Ground state of 16 particles with the Coulomb repulsion 1/r on a ring torus

16 identical classical particles lie on the torus (ρ − 3)² + z² = 1 (ρ is the distance from the z axis). Each of the 120 pairs adds v = 1/r, with r the straight-line distance. Enclose the lowest energy E₀ over all configurations.

Bounds are rounded outwards (lower ones down, upper ones up). Gaps come from the printed bounds.

The tangent in r² at r = 5.84 gives v ≥ 0.25684 − 0.0025104r² (rounded outwards). All points lie in a ball of squared radius 16, so Σ_pairs r² ≤ 4096, and E₀ ≥ 20.53. A regular 16-gon at ρ = 4 has the distances 1.561, 3.061, 4.445, 5.657, 6.652, 7.391, 7.846, 8. Unrounded, they give v = 0.641, 0.327, 0.225, 0.177, 0.150, 0.135, 0.127, 0.125, so E₀ ≤ 29.52.

The best of 600 numerical descents (point group D8d), with its particles grouped by place on the meridian, and with distances and energies from the unrounded positions:
particles | ρ | z | azimuths φ (°) | nearest r | Σv within
8 | 3.715 | 0.699 | 0 45 90 135 180 225 270 315 | 2.014 | 6.03953
8 | 3.715 | −0.699 | 23 68 113 158 203 248 293 338 | 2.014 | 6.03953
Pairs between rows add 16.29897. The total, verified and rounded up, gives E₀ ≤ 28.3781.

Let K(x, x′) = Σ_m K_m(s, s′) cos m(φ − φ′), s being the place on the meridian. If each K_m is a positive semidefinite form in a few functions of s, then Σ_ij K, with i = j included, is a sum of squares. Subtracting it and sharing the one-body terms among the pairs gives E₀ ≥ 120 min [v − 2K(x, x′) + W(x) + W(x′)] with W = −K(x, x)/15. With functions adapted to the trial configuration above, a semidefinite program picks K at sampled positions, and the minimum is then bounded rigorously on small cells that cover all positions. Its dual, the relaxed optimum, is a pair distribution that no configuration need have. The table gives its (uncertified) particle count and mean z in zones cut midway between the rows above, omitting zones with under 0.01 and merging neighbours whose means nearly coincide. Gaps are relative to 16a|v′(a)| = 7.96, with a = 2.01 the median nearest distance.
functions for m = 0, 1, … | relaxed optimum | lower bound | gap | seconds
4 1 1 1 | 16 at −0.01 | 25.41 | 37% | 4.1
4 3 2 1 1 1 | 8.59 at 0.33, 7.41 at −0.38 | 27.505 | 11% | 4.4
6 5 3 3 2 2 1 1 | 7.95 at 0.64, 8.05 at −0.63 | 28.257 | 1.5% | 5.6
8 7 5 5 5 4 3 2 2 1 1 | 8 at 0.7, 8 at −0.7 | 28.3744 | 0.046% | 6.4

A harmonic costs nothing on a thin ring where its own sum vanishes. On the trial's first row of 8, the unrounded angles give Σ_ij cos m(φ − φ′) = 0, 0, 0, 0, 0, 0, 0, 64, 0, 0 for m = 1 to 10. Most of the best kernel's gap of 0.0037 is lost in passing from sampled positions to whole cells.

In all, 28.3744 ≤ E₀ ≤ 28.3781, a gap of 0.046% against the tangent's 99%.